Local energies for hard-core bosons on a graph of seven sites and twelve bonds

The bonds ⟨ij⟩ are 1–2, 1–3, 2–3, 2–4, 2–5, 2–6, 3–5, 3–6, 3–7, 4–6, 5–6, 6–7. N bosons, at most one to a site, have H = Σ [V nᵢnⱼ − t(bᵢ†bⱼ + bⱼ†bᵢ)]. Enclose the lowest eigenvalue E₀ for
  (a) N = 5; t = 3; V = −2
  (b) N = 5; t = 1; V = −4
  (c) N = 5; t = 1; V = 6

Bounds are rounded outwards (lower ones down, upper ones up). Percentages come from the rounded numbers as printed.

(a) No off-diagonal element is positive, so by Perron–Frobenius some ground state is nonnegative and has every symmetry. Up to the site permutations (1 4 7)(2 6 3) and (1 4)(3 6), the amplitudes (with their weights) are ψ₁ on 1111100 (6), ψ₂ on 1111010 (3), ψ₃ on 1111001 (3), ψ₄ on 1110110 (3), ψ₅ on 1101101 (3), ψ₆ on 1100111 (3). The weight w counts the configurations that share an amplitude. H is symmetric for the squared norm Σ wψ², and ⟨H⟩ = Σ wψ(Hψ)/Σ wψ². On the amplitudes, H acts as
  (Hψ)₁ = −15ψ₁ − 3ψ₂ − 3ψ₄ − 3ψ₅ − 3ψ₆
  (Hψ)₂ = −6ψ₁ − 14ψ₂ − 6ψ₃ − 3ψ₆
  (Hψ)₃ = −6ψ₂ − 16ψ₃ − 6ψ₅
  (Hψ)₄ = −6ψ₁ − 16ψ₄ − 6ψ₆
  (Hψ)₅ = −6ψ₁ − 6ψ₃ − 12ψ₅ − 6ψ₆
  (Hψ)₆ = −6ψ₁ − 3ψ₂ − 6ψ₄ − 6ψ₅ − 10ψ₆
The row sums are −27, −29, −28, −28, −30, −31, so E₀ ≥ −31 (Gershgorin).

For any positive ψ, the lowest level is a weighted average of the entry-by-entry ratios Hψ/ψ, as the overlap of ψ with that nonnegative ground state shows. So the least ratio is a lower bound (Barta), while ⟨H⟩ is an upper bound. ψ = (5, 6, 6, 5, 6, 6) gives Hψ = (−144, −168, −168, −146, −174, −174), with ratios −28.8, −28, −28, −29.2, −29, −29. The least gives E₀ ≥ −146/5 = −29.2, and ⟨H⟩ = (−4320 − 3024 − 3024 − 2190 − 3132 − 3132)/(150 + 108 + 108 + 75 + 108 + 108) = −6274/219 ≤ −28.6484.

ψ = (58, 64, 63, 61, 69, 71) gives Hψ = (−1665, −1835, −1806, −1750, −1980, −2030), with ratios of about −28.71, −28.67, −28.67, −28.69, −28.70, −28.59. The least gives E₀ ≥ −1665/58 ≥ −28.7069, and ⟨H⟩ = (−579420 − 352320 − 341334 − 320250 − 409860 − 432390)/(20184 + 12288 + 11907 + 11163 + 14283 + 15123) ≤ −28.6713.

Hence −28.7069 ≤ E₀ ≤ −28.6713, a gap of 0.28% of the trial energy's depth below the best unsymmetrized configuration (at −16). Numerically (uncertified) E₀ ≈ −28.6714, so the lower bound has over 99% of the slack.

(b) Now
  (Hψ)₁ = −25ψ₁ − ψ₂ − ψ₄ − ψ₅ − ψ₆
  (Hψ)₂ = −2ψ₁ − 28ψ₂ − 2ψ₃ − ψ₆
  (Hψ)₃ = −2ψ₂ − 22ψ₃ − 2ψ₅
  (Hψ)₄ = −2ψ₁ − 32ψ₄ − 2ψ₆
  (Hψ)₅ = −2ψ₁ − 2ψ₃ − 14ψ₅ − 2ψ₆
  (Hψ)₆ = −2ψ₁ − ψ₂ − 2ψ₄ − 2ψ₅ − 20ψ₆
The row sums are −29, −33, −26, −36, −20, −27, so E₀ ≥ −36.

ψ = (1, 1, 1, 4, 1, 1) gives Hψ = (−32, −33, −26, −132, −20, −33), with ratios −32, −33, −26, −33, −20, −33. The least gives E₀ ≥ −33, and ⟨H⟩ = (−192 − 99 − 78 − 1584 − 60 − 99)/(6 + 3 + 3 + 48 + 3 + 3) = −32.

ψ = (4, 3, 1, 19, 1, 4) gives Hψ = (−127, −98, −30, −624, −32, −131), with ratios of about −31.75, −32.67, −30, −32.84, −32, −32.75. The least gives E₀ ≥ −624/19 ≥ −32.8422, and ⟨H⟩ = (−3048 − 882 − 90 − 35568 − 96 − 1572)/(96 + 27 + 3 + 1083 + 3 + 48) = −1146/35 ≤ −32.7428.

ψ = (15, 12, 3, 83, 4, 17) gives Hψ = (−491, −389, −98, −2720, −126, −556), with ratios of about −32.73, −32.42, −32.67, −32.77, −31.5, −32.71. The least gives E₀ ≥ −2720/83 ≥ −32.7711, and ⟨H⟩ = (−44190 − 14004 − 882 − 677280 − 1512 − 28356)/(1350 + 432 + 27 + 20667 + 48 + 867) ≤ −32.7572.

Hence −32.7711 ≤ E₀ ≤ −32.7572, a gap of 1.8% of the trial energy's depth below the best unsymmetrized configuration (at −32). Numerically E₀ ≈ −32.7581, so the lower bound has 94% of the slack.

(c) Now
  (Hψ)₁ = 35ψ₁ − ψ₂ − ψ₄ − ψ₅ − ψ₆
  (Hψ)₂ = −2ψ₁ + 42ψ₂ − 2ψ₃ − ψ₆
  (Hψ)₃ = −2ψ₂ + 28ψ₃ − 2ψ₅
  (Hψ)₄ = −2ψ₁ + 48ψ₄ − 2ψ₆
  (Hψ)₅ = −2ψ₁ − 2ψ₃ + 16ψ₅ − 2ψ₆
  (Hψ)₆ = −2ψ₁ − ψ₂ − 2ψ₄ − 2ψ₅ + 30ψ₆
The row sums are 31, 37, 24, 44, 10, 23, so E₀ ≥ 10.

ψ = (1, 1, 1, 1, 5, 1) gives Hψ = (27, 37, 16, 44, 74, 15), with ratios 27, 37, 16, 44, 14.8, 15. The least gives E₀ ≥ 74/5 = 14.8, and ⟨H⟩ = (162 + 111 + 48 + 132 + 1110 + 45)/(6 + 3 + 3 + 3 + 75 + 3) = 536/31 ≤ 17.2904.

ψ = (2, 1, 3, 1, 18, 3) gives Hψ = (47, 29, 46, 38, 272, 47), with ratios of about 23.5, 29, 15.33, 38, 15.11, 15.67. The least gives E₀ ≥ 136/9 ≥ 15.1111, and ⟨H⟩ = (564 + 87 + 414 + 114 + 14688 + 423)/(24 + 3 + 27 + 3 + 972 + 27) = 2715/176 ≤ 15.4262.

ψ = (5, 2, 13, 2, 80, 12) gives Hψ = (79, 36, 200, 62, 1220, 184), with ratios of about 15.8, 18, 15.38, 31, 15.25, 15.33. The least gives E₀ ≥ 61/4 = 15.25, and ⟨H⟩ = (2370 + 216 + 7800 + 372 + 292800 + 6624)/(150 + 12 + 507 + 12 + 19200 + 432) ≤ 15.2702.

Hence 15.25 ≤ E₀ ≤ 15.2702, a gap of 0.74% of the trial energy's depth below the best unsymmetrized configuration (at 18). Numerically E₀ ≈ 15.2651, so the lower bound has 75% of the slack.